Gap of the spin-1 XXZ ferromagnet with kinks

An infinite spin-1 chain has H = Σhᵢ, with h = 1 − SᶻSᶻ′ − (12/13)(SˣSˣ′ + SʸSʸ′) + (5/13)(Sᶻ − Sᶻ′), where the prime marks the right site. Bound Δ, the infimum of the positive spectrum above the two polarized states and the kinks from down on the left to up on the right.

All bounds are rounded outwards (lower ones down, upper ones up). The percentage width comes from the printed bounds, as does the percentage after “more than”, which is rounded up.

Count Sᶻ + 1 particles on each site. A diagonal similarity turns −H into a Markov generator. A particle hops from a site with a to a neighbour with b at rate u(a)v(b) times 9/13 to the right and 4/13 to the left, where u(1…2) = 1, 2 and v(0…1) = 2, 1. By occupations, minus the generator has these nonzero blocks on one bond:
01 10 (and 1 more with this spectrum): [[8,−8], [−18,18]]/13, eigenvalues 0, 2
02 11 20: [[16,−16,0], [−9,13,−4], [0,−36,36]]/13, characteristic polynomial x(169x² − 845x + 964), eigenvalues 0, (65 − 3√41)/26, (65 + 3√41)/26
The largest eigenvalue of any block is at most 33/10. The slowest blocks on two bonds are
001 010 100 (and 1 more with this spectrum): [[8,−8,0], [−18,26,−8], [0,−18,18]]/13, eigenvalues 0, 14/13, 38/13
002 011 020 101 110 200 (and 1 more with this spectrum): [[16,−16,0,0,0,0], [−9,21,−4,−8,0,0], [0,−36,52,0,−16,0], [0,−18,0,26,−8,0], [0,0,−9,−18,31,−4], [0,0,0,0,−36,36]]/13, eigenvalues 0, 1.02, 2, 2.72, 3.36, …
012 021 102 111 120 201 210: [[16,−8,−8,0,0,0,0], [−18,34,0,−16,0,0,0], [−18,0,34,−16,0,0,0], [0,−9,−9,26,−4,−4,0], [0,0,0,−36,44,0,−8], [0,0,0,−36,0,44,−8], [0,0,0,0,−18,−18,36]]/13, eigenvalues 0, 1.02, 2.19, 34/13, 44/13, …

Upper bounds. A lone particle or hole has the band w(1 − (12/13)cos k), with w = 2, so Δ ≤ 2/13. A kink's sector has exactly one zero mode, so by min–max the second level of any truncation is at least Δ. The configurations …00122…, …001022…, …002122…, …0010022…, …0011122…, …0022122… give [[16,−8,−8,0,0,0], [−18,42,0,−8,−16,0], [−18,0,42,0,−16,−8], [0,−18,0,42,0,0], [0,−9,−9,0,42,0], [0,0,−18,0,0,42]]/13, whose lowest level is about 0.367 and whose second is at most 2.26. A droplet, a few particles in the empty chain or holes in the full one, has no zero mode, so its first level counts. It is taken up to translation, at k = 0. Keeping more and more configurations, and leaving out sectors that repeat a last bound:
sector of | configurations kept | Δ ≤ | seconds, including any abandoned larger truncations
…0022… | 5, 19, 147 | 1.92, 1.14, 0.522 | 0.6
…00122… | 6, 22, 164 | 2.26, 1.12, 0.504 | 0.4
…00200… | 3, 5, 9, 15, 31 | 0.842, 0.477, 0.349, 0.318, 0.307 | 0.03
…002100… | 8, 19, 53, 134, 526 | 1.12, 0.693, 0.516, 0.468, 0.452 | 0.7

Lower bounds. Let εₘ be the least nonzero level of m consecutive terms with open ends. Terms more than 1 apart commute, so their products are ≥ 0, and ‖h‖ ≤ 3.3. Squaring the block and adding its translates, as Knabe did, then gives Δ ≥ (mεₘ − 3.3)/(m − 1), which no length below makes positive. More flexibly, a semidefinite program makes Σᵢⱼhᵢhⱼ/(m − |i − j|) − γΣhᵢ/m + Y⊗1 − 1⊗Y ≥ 0 on the block, where Y acts on the excited states of m − 1 terms, within each class of strings that they connect. Over all translates Y cancels and only distant products are missing, so H² ≥ γH and Δ ≥ γ.
m | largest matrix | εₘ ≥ | particles in it | unknowns in Y | γ | seconds
2 | 7 | 1.023 | 2 | 5 | 0.15353 | 0.02
3 | 19 | 0.6659 | 4 | 57 | 0.15374 | 0.04
4 | 51 | 0.4896 | 5 | 513 | 0.153772 | 0.2
5 | 141 | 0.3893 | 6 | 4355 | 0.153775 | 23
6 | 393 | 0.3280 | 7 | – | not run | 0.4

What mattered at m = 4. Each version of that inequality is limited by a worst block state (uncertified), whose products at distance 0, 1, … add up to about the best γ, in units of its energy. With Y = 0 it has 14, 36, 36, 14% of its energy on successive terms (averaged over degenerate states), whereas Y forces equal shares.
version | % of its energy in the leading parts of h, by particles n on the bond | products by distance | γ
Y = 0 | n = 1: 39, n = 3: 39, n = 2: 22 | 1.9663, −1.9583, ≈0, ≈0 | 0.00807
no products beyond distance 1 | n = 1: 49, n = 3: 49, n = 2: 2 | 1.996, −1.843 | 0.153767
full | n = 1: 49, n = 3: 49, n = 2: 2 | 1.997, −1.843, ≈0, ≈0 | 0.153772

So 0.153775 ≤ Δ ≤ 2/13, a width of 0.046% of the upper bound. No kink or droplet has a positive level more than 0.047% below the lower of the lone particle's and hole's bands.